OH⁸⁺ at a bond length of 0.8: a moment bootstrap for the energy, and which identities to add

An electron moves around two fixed nuclei on the z axis: A, of charge 8, at z = −0.4, and B, of charge 1, at z = 0.4. Its distances are a from A and b from B. E is the ground-state energy. In atomic units, without the constant Coulomb energy between A and B,
  H = −∇²/2 + V, with V = −8/a − 1/b.
A large variational calculation gives E ≈ −33.2515 (computed), and the continuum starts at 0. The task is to prove a lower bound without a basis set.

Use the prolate spheroidal coordinates λ = 5(a + b)/4 and μ = 5(a − b)/4, and let p = λ² − μ², so that λ ≥ 1, −1 ≤ μ ≤ 1 and V = 35μ/(2p) − 45λ/(2p). The lowest state is unique and has no nodes, so it is a function of λ and μ. With Δ = ∇²,
  |∇λ|² = 25(λ² − 1)/(4p), |∇μ|² = 25(1 − μ²)/(4p), ∇λ·∇μ = 0, Δλ = 25λ/(2p), Δμ = −25μ/(2p).

Let ψ be the lowest state, ⟨X⟩ the mean of X with weight |ψ|², and g = ∇ ln ψ. For any function f, ⟨f(H − E)⟩ = 0, which after integrating by parts reads
  ⟨f|g|²/2 + f(V − E) − Δf/4⟩ = 0.
For any vector field Y, integrating by parts gives
  ⟨Y·g + div Y/2⟩ = 0,
where div(h∇v) = ∇h·∇v + hΔv. Here Y and ∇f must stay bounded near the charges, have no jumps, and grow at most like a power, so that no boundary term is left. The bootstrap keeps a few of these identities, forgets that they come from a wave function, and allows any probability distribution of the configuration and of g that satisfies them. The bound is the lowest energy of any allowed distribution. An identity that this distribution already satisfies can't improve it alone. One that it violates may not either, if other distributions tie with it. To prove a bound, add the identities with multipliers, so that f and Y become sums. Completing the square in g gives
  ⟨f(V − E) − Δf/4 + div Y/2 − |Y|²/(2f)⟩ ≤ 0, provided that f ≥ 0.
So if the function in these brackets is nowhere negative with E₀ in place of E, then (E − E₀)⟨f⟩ ≥ 0, and E ≥ E₀. “Proved” means that this was verified rigorously for all configurations by Bernstein subdivision. Proved bounds are rounded down, and the gaps and their percentages come from the bounds and E as printed. Limits are for ε → 0⁺, and a vanishing probability can still add to a mean that is large there. The distributions are rounded, so they meet even the kept identities only to within about 3% of their terms.

Each round scans a list of 28 simple identities for single additions, taking each f with its matching Y. It also looks for groups, by adding all the identities up to some degree and, if they gain, dropping the least useful in turn. It sets aside additions that gain too little, are numerically doubtful, or would bring more than 6 new identities or 17 in all. Of the rest it keeps the one with the largest estimate of ln(old gap/new gap)/(n + 1), even if another has a better bound. Here n is the number of identities added, and the gap is to the computed E. Any other additions shown are picked afterwards, and only if their bounds are worse and don't nearly tie. The tests on the distributions also come afterwards, and play no part in the choice.

Start with (1) and (2):
  (1) f = 1: ⟨|g|²⟩/2 + 35⟨μ/p⟩/2 − 45⟨λ/p⟩/2 − E = 0.
  (2) Y = ∇λ: ⟨∇λ·g⟩ + 25⟨λ/p⟩/4 = 0.
With f = 1 and Y = 6.4∇λ, E ≥ −128 is proved, which leaves a gap of 95 to the computed E.
The allowed distribution with the lowest energy is about this one (computed), which no wave function has:
  probability 1 at λ = 1/ε + 1, μ = 0 (far away, in the midplane), with g = −6.4∇λ
  probability 13ε at λ = 1, μ = ε − 1 (at A), with g = −6.4∇λ

Round 1. Some of the candidate identities, tested on this distribution with E = −128:
  (3) Y = ∇μ: ⟨∇μ·g⟩ − 25⟨μ/p⟩/4 = 0.
    Here the left side is 0 + 40.6 ≈ 40.6.
  (4) Y = μ∇μ: ⟨μ∇μ·g⟩ + 25⟨1/p⟩/8 − 75⟨μ²/p⟩/8 = 0.
    Here the left side is 0 + 20.3 − 60.9 ≈ −40.6.
  (5) Y = λ∇μ: ⟨λ∇μ·g⟩ − 25⟨λμ/p⟩/4 = 0.
    Here the left side is 0 + 40.6 ≈ 40.6.
  (6) Y = μ∇λ: ⟨μ∇λ·g⟩ + 25⟨λμ/p⟩/4 = 0.
    Here the left side is 0 − 40.6 ≈ −40.6.
Adding identities to those kept so far would give (computed):
  (3) and (4): E ≥ −33.8
  (5): E ≥ −65.0
  (6): no gain (meaning under about 1% of what is left to gain)
  (4): E ≥ −37.9
  (3): E ≥ −40.5
Keep (3) and (4). With f = 1 and Y = 3.24∇λ + (2.82 − 0.39μ)∇μ, E ≥ −33.76 is proved, which leaves a gap of 0.51.
The allowed distribution with the lowest energy is about this one (computed), which no wave function has:
  probability 0.963 at λ = 1.166, μ = −0.87 (0.12 from A), with g = −3.24∇λ − 3.16∇μ
  probability 0.037 at λ = 1.16, μ = 1 (on the axis, 0.064 from B), with g = −3.24∇λ − 2.43∇μ

Round 2. Some of the candidate identities, tested on this distribution with E = −33.76:
  (5) as above.
    Here the left side is −8.95 + 9.35 ≈ 0.40.
  (6) as above.
    Here the left side is 9.37 − 9.35 ≈ 0.02.
  (7) Y = μ²∇μ: ⟨μ²∇μ·g⟩ + 25⟨μ/p⟩/4 − 25⟨μ³/p⟩/2 = 0.
    Here the left side is −5.8 − 8.0 + 11.8 ≈ −2.0.
  (8) f = μ: ⟨μ|g|²⟩/2 + 25⟨μ/p⟩/8 − 45⟨λμ/p⟩/2 + 35⟨μ²/p⟩/2 − E⟨μ⟩ = 0.
    Here the left side is −25.7 − 4.0 + 33.7 + 23.0 − 27.0 ≈ 0.0.
  (9) Y = λμ∇μ: ⟨λμ∇μ·g⟩ + 25⟨λ/p⟩/8 − 75⟨λμ²/p⟩/8 = 0.
    Here the left side is 7.8 + 6.2 − 14.4 ≈ −0.4.
Adding identities to those kept so far would give (computed):
  (5): no gain
  (6): no gain
  (7): E ≥ −33.35
  (6) and (8): E ≥ −33.41
  (9): no gain
Keep (7). With f = 1 and Y = 3.216∇λ + (2.9833 − 0.39μ − 0.185μ²)∇μ, E ≥ −33.355 is proved, which leaves a gap of 0.10.
The allowed distribution with the lowest energy is about this one (computed), which no wave function has:
  probability 0.744 at λ = 1.168, μ = −0.73 (0.18 from A), with g = −3.22∇λ − 3.17∇μ
  probability 0.25 at λ = 1.17, μ = −1 (on the axis, 0.068 from A), with g = −3.22∇λ − 3.19∇μ
  probability 0.006 at λ = 1.17, μ = 1 (on the axis, 0.068 from B), with g = −3.22∇λ − 2.41∇μ

Round 3. Some of the candidate identities, tested on this distribution with E = −33.355:
  (8) as above.
    Here the left side is −25.2 − 4.1 + 34.6 + 20.5 − 26.3 ≈ −0.5.
  (6) as above.
    Here the left side is 9.70 − 9.61 ≈ 0.09.
  (10) Y = μ³∇μ: ⟨μ³∇μ·g⟩ + 75⟨μ²/p⟩/8 − 125⟨μ⁴/p⟩/8 = 0.
    Here the left side is 3.2 + 11.0 − 14.8 ≈ −0.6.
Adding identities to those kept so far would give (computed):
  (6) and (8): E ≥ −33.343
  (6): no gain
  (10): E ≥ −33.301
Keep (10). With f = 1 and Y = 3.213∇λ + (3.064 − 0.308μ − 0.28μ² − 0.1μ³)∇μ, E ≥ −33.302 is proved, which leaves a gap of 0.051.
The allowed distribution with the lowest energy is about this one (computed), which no wave function has:
  probability 0.64 at λ = 1.167, μ = −0.92 (0.099 from A), with g = −3.21∇λ − 3.19∇μ
  probability 0.36 at λ = 1.168, μ = −0.55 (0.25 from A), with g = −3.21∇λ − 3.17∇μ

Round 4. Some of the candidate identities, tested on this distribution with E = −33.302:
  (8) as above.
    Here the left side is −25.2 − 4.2 + 34.9 + 20.2 − 26.2 ≈ −0.5.
  (6) as above.
    Here the left side is 9.66 − 9.69 ≈ −0.03.
  (11) Y = λ∇λ: ⟨λ∇λ·g⟩ + 75⟨λ²/p⟩/8 − 25⟨1/p⟩/8 = 0.
    Here the left side is −13.4 + 20.2 − 4.9 ≈ 1.9.
  (12) f = μ²: ⟨μ²|g|²⟩/2 − 25⟨1/p⟩/8 + 75⟨μ²/p⟩/8 − 45⟨λμ²/p⟩/2 + 35⟨μ³/p⟩/2 − E⟨μ²⟩ = 0.
    Here the left side is 20.8 − 4.9 + 10.8 − 30.3 − 17.9 + 21.7 ≈ 0.2.
  (13) Y = μ²∇λ: ⟨μ²∇λ·g⟩ + 25⟨λμ²/p⟩/4 = 0.
    Here the left side is −8.38 + 8.41 ≈ 0.03.
  (14) f = λ²: ⟨λ²|g|²⟩/2 + 25⟨1/p⟩/8 − 75⟨λ²/p⟩/8 − 45⟨λ³/p⟩/2 + 35⟨λ²μ/p⟩/2 − E⟨λ²⟩ = 0.
    Here the left side is 43.5 + 4.9 − 20.2 − 56.6 − 31.7 + 45.4 ≈ −14.7.
  (15) Y = λ²∇λ: ⟨λ²∇λ·g⟩ + 25⟨λ³/p⟩/2 − 25⟨λ/p⟩/4 = 0.
    Here the left side is −15.7 + 31.4 − 11.5 ≈ 4.2.
  (16) f = λ: ⟨λ|g|²⟩/2 − 25⟨λ/p⟩/8 − 45⟨λ²/p⟩/2 + 35⟨λμ/p⟩/2 − E⟨λ⟩ = 0.
    Here the left side is 37.3 − 5.8 − 48.5 − 27.1 + 38.9 ≈ −5.2.
  (5) as above.
    Here the left side is −9.91 + 9.69 ≈ −0.22.
Adding identities to those kept so far would give (computed):
  (6), (8), (11), (12), (13) and (14): E ≥ −33.256
  (14) and (15): no gain
  (11) and (16): no gain
  (5): no gain
  (6): no gain
Keep (6), (8), (11), (12), (13) and (14). Leaving one of them out would give, for example (computed):
  (6), (8), (11), (13) and (14) alone: E ≥ −33.261
  (6), (8), (11), (12) and (14) alone: E ≥ −33.261
With f = 1 − 0.32342μ + 0.0032λ² − 0.2135μ² and Y = (3.18078 + 0.052λ − 1.04μ − 0.7μ²)∇λ + (2.95216 − 1.4093μ − 0.782μ² − 0.027μ³)∇μ, E ≥ −33.2566 is proved, which leaves a gap of 0.0051.
The allowed distribution with the lowest energy is left out, because once rounded it would make an addition that gains look useless.

Round 5. Some of the candidate identities:
  (17) f = μ³: ⟨μ³|g|²⟩/2 − 75⟨μ/p⟩/8 + 75⟨μ³/p⟩/4 − 45⟨λμ³/p⟩/2 + 35⟨μ⁴/p⟩/2 − E⟨μ³⟩ = 0.
  (18) Y = μ³∇λ: ⟨μ³∇λ·g⟩ + 25⟨λμ³/p⟩/4 = 0.
Adding identities to those kept so far would give (computed):
  (17) and (18): E ≥ −33.2548
  (16): E ≥ −33.2562
  (9): no gain
  (5): E ≥ −33.2562
Keep (17) and (18). Leaving one of them out would give, for example (computed):
  (18) alone: no gain
  (17) alone: no gain
With f = 1 − 0.2178μ + 0.003λ² − 0.2757μ² − 0.1086μ³ and Y = (3.18336 + 0.0487λ − 0.7μ − 0.9μ² − 0.35μ³)∇λ + (3.0064 − 1.1425μ − 1.164μ² − 0.384μ³)∇μ, E ≥ −33.2549 is proved, which leaves a gap of 0.0034.
One more round was tried, but did not end in a better proved bound.

With 14 identities, the gap is 0.0036% of the first one, and 0.010% of the binding energy.